The lowest band of a two-dimensional electron in a reversing magnetic field

H = −∂²/∂x² + (−i∂/∂y − A(x))² + V(x) acts in the continuum plane. The field B = A′ is −2 for x < 0, −2 for 0 < x < 2 and 1 for x > 2, and A(0) = 0. V is −0.5 for 0 < x < 2, and otherwise 0. Enclose E, the bottom of the spectrum.

Bounds are rounded outwards (lower ones down, upper ones up), and the least values of G and the parabolas' minima are rounded down. Gaps come from the printed numbers.

Here A = −2x, −2x and x − 6 in turn. For ψ = e^(iky)f(x), the potential for f is (A − k)² + V, with lowest level E(k). The commutator of the two velocities gives H ≥ −B + V ≥ −1. Keeping some kinetic energy, H ≥ −0.99∂²/∂x² − 0.1B + V, a potential with steps 0.2, −0.3 and −0.1 whose spectrum starts above −0.101.

From above, take f = 5x − x² on 0 < x < 5, and 0 elsewhere.
x | ∫f² | ∫f′² | ∫Af² | ∫A²f²
0 to 2 | 496/15 | 62/3 | −280/3 | 6016/21
2 to 5 | 711/10 | 21 | −4257/20 | 23346/35
The best k is ⟨A⟩ ≈ −2.93936, with energy 0.4000 + 9.1536 − 8.6398 − 0.1587 (the last from V), so E ≤ 0.756.

At k = −3.1, for any continuous F, expanding ∫(f′ + Ff)² ≥ 0 bounds E(k) by the least of G = F′ − F² + (A + 3.1)² + V.
x | F | G | least
below 0 | −3.3 + 1.8x | 0.52 − 0.52x + 0.76x² | 0.520
0 to 0.25 | −3.3 + 2.28x | 0.5 + 2.648x − 1.1984x² | 0.500
0.25 to 0.5 | −3.18 + 1.8x | 0.7976 − 0.952x + 0.76x² | 0.511
0.5 to 0.75 | −3.2 + 1.84x | 0.71 − 0.624x + 0.6144x² | 0.551
0.75 to 1 | −3.14 + 1.76x | 1.0104 − 1.3472x + 0.9024x² | 0.507
1 to 1.25 | −3.1 + 1.72x | 1.22 − 1.736x + 1.0416x² | 0.525
1.25 to 1.5 | −2.9 + 1.56x | 2.26 − 3.352x + 1.5664x² | 0.517
1.5 to 1.75 | −2.54 + 1.32x | 3.9784 − 5.6944x + 2.2576x² | 0.516
1.75 to 2 | −1.84 + 0.92x | 6.6444 − 9.0144x + 3.1536x² | 0.527
2 to 2.25 | −0.16 + 0.08x | 8.4644 − 5.7744x + 0.9936x² | 0.502
2.25 to 2.5 | −0.79 + 0.36x | 8.1459 − 5.2312x + 0.8704x² | 0.507
2.5 to 2.75 | −1.29 + 0.56x | 7.3059 − 4.3552x + 0.6864x² | 0.520
2.75 to 3 | −1.62 + 0.68x | 6.4656 − 3.5968x + 0.5376x² | 0.513
3 to 3.25 | −1.86 + 0.76x | 5.7104 − 2.9728x + 0.4224x² | 0.510
3.25 to 3.5 | −1.99 + 0.8x | 5.2499 − 2.616x + 0.36x² | 0.503
3.5 to 3.75 | −2.13 + 0.84x | 4.7131 − 2.2216x + 0.2944x² | 0.522
3.75 to 4 | −2.13 + 0.84x | 4.7131 − 2.2216x + 0.2944x² | 0.521
above 4 | −2.37 + 0.9x | 3.6931 − 1.534x + 0.19x² | 0.596
So E(−3.1) ≥ 0.500, against an uncertified estimate of 0.636.

Outside −8 ≤ k ≤ 4, |A − k| ≥ 4 for 0 ≤ x ≤ 2. Any zero of A − k then has 2.5 magnetic lengths of uniform field on each side. Cut out with Neumann ends, that oscillator starts above 0.98|B|, and the potential is higher everywhere else, so E(k) ≥ 0.98. In between, E(k) − k² is a minimum of functions linear in k, so it's concave and lies above its chords. Fine step potentials bound E(k) at each node:
k | E(k) ≥ | parabola below E back to the last node (rounded) | its minimum
−8 | 21.099 | – | –
−4 | 1.192 | k² + 7.0233k + 13.2850 | 1.192 at −4
−3.2 | 0.641 | k² + 6.5113k + 11.2370 | 0.637 at −3.26
−3.1 | 0.635 | k² + 6.2400k + 10.3690 | 0.634 at −3.12
−3 | 0.641 | k² + 6.1600k + 10.1210 | 0.634 at −3.08
−2.7 | 0.715 | k² + 5.9467k + 9.4810 | 0.640 at −2.97
−2.1 | 0.937 | k² + 5.1700k + 7.3840 | 0.701 at −2.59
−1 | 0.999 | k² + 3.1564k + 3.1554 | 0.664 at −1.58
0 | 0.999 | k² + 1.0000k + 0.9990 | 0.749 at −0.50
1 | 0.999 | k² − 1.0000k + 0.9990 | 0.749 at 0.50
1.8 | 0.999 | k² − 2.8000k + 2.7990 | 0.839 at 1.40
2.5 | 0.999 | k² − 4.3000k + 5.4990 | 0.876 at 2.15
3.2 | 0.999 | k² − 5.7000k + 8.9990 | 0.876 at 2.85
4 | 0.999 | k² − 7.2000k + 13.7990 | 0.839 at 3.60
The weakest stretch, −3.2 to −3.1, gives E ≥ 0.634.

Finite elements at k = −3.103 give E ≤ 0.63602. Adding nodes where the bound is weakest, with each E(k) bounded to five places:
nodes | weakest k | lower | gap/max abs(B) | seconds
2 | −1.16 | −26 | 13 | 0.8
4 | −3.06 | −3.3 | 2.0 | 1
7 | −2e-5 | −0.01 | 0.32 | 2
11 | −2.71 | 0.560 | 0.038 | 4
16 | −3.11 | 0.63588 | 7.0e-5 | 5
With 16 nodes, the parabolas stay above the unrounded upper bound outside [−3.12, −3.08], so any minimizing k lies there.

At k = −3.103, ⟨x⟩ ≈ 2.38, ⟨(A − k)²⟩ ≈ 0.403 and E″ ≈ 1.2, and the regions hold 1.8e-4, 0.3440 and 0.6558 of the state (uncertified). The band dips at least 0.363 below the bulk Landau level 1.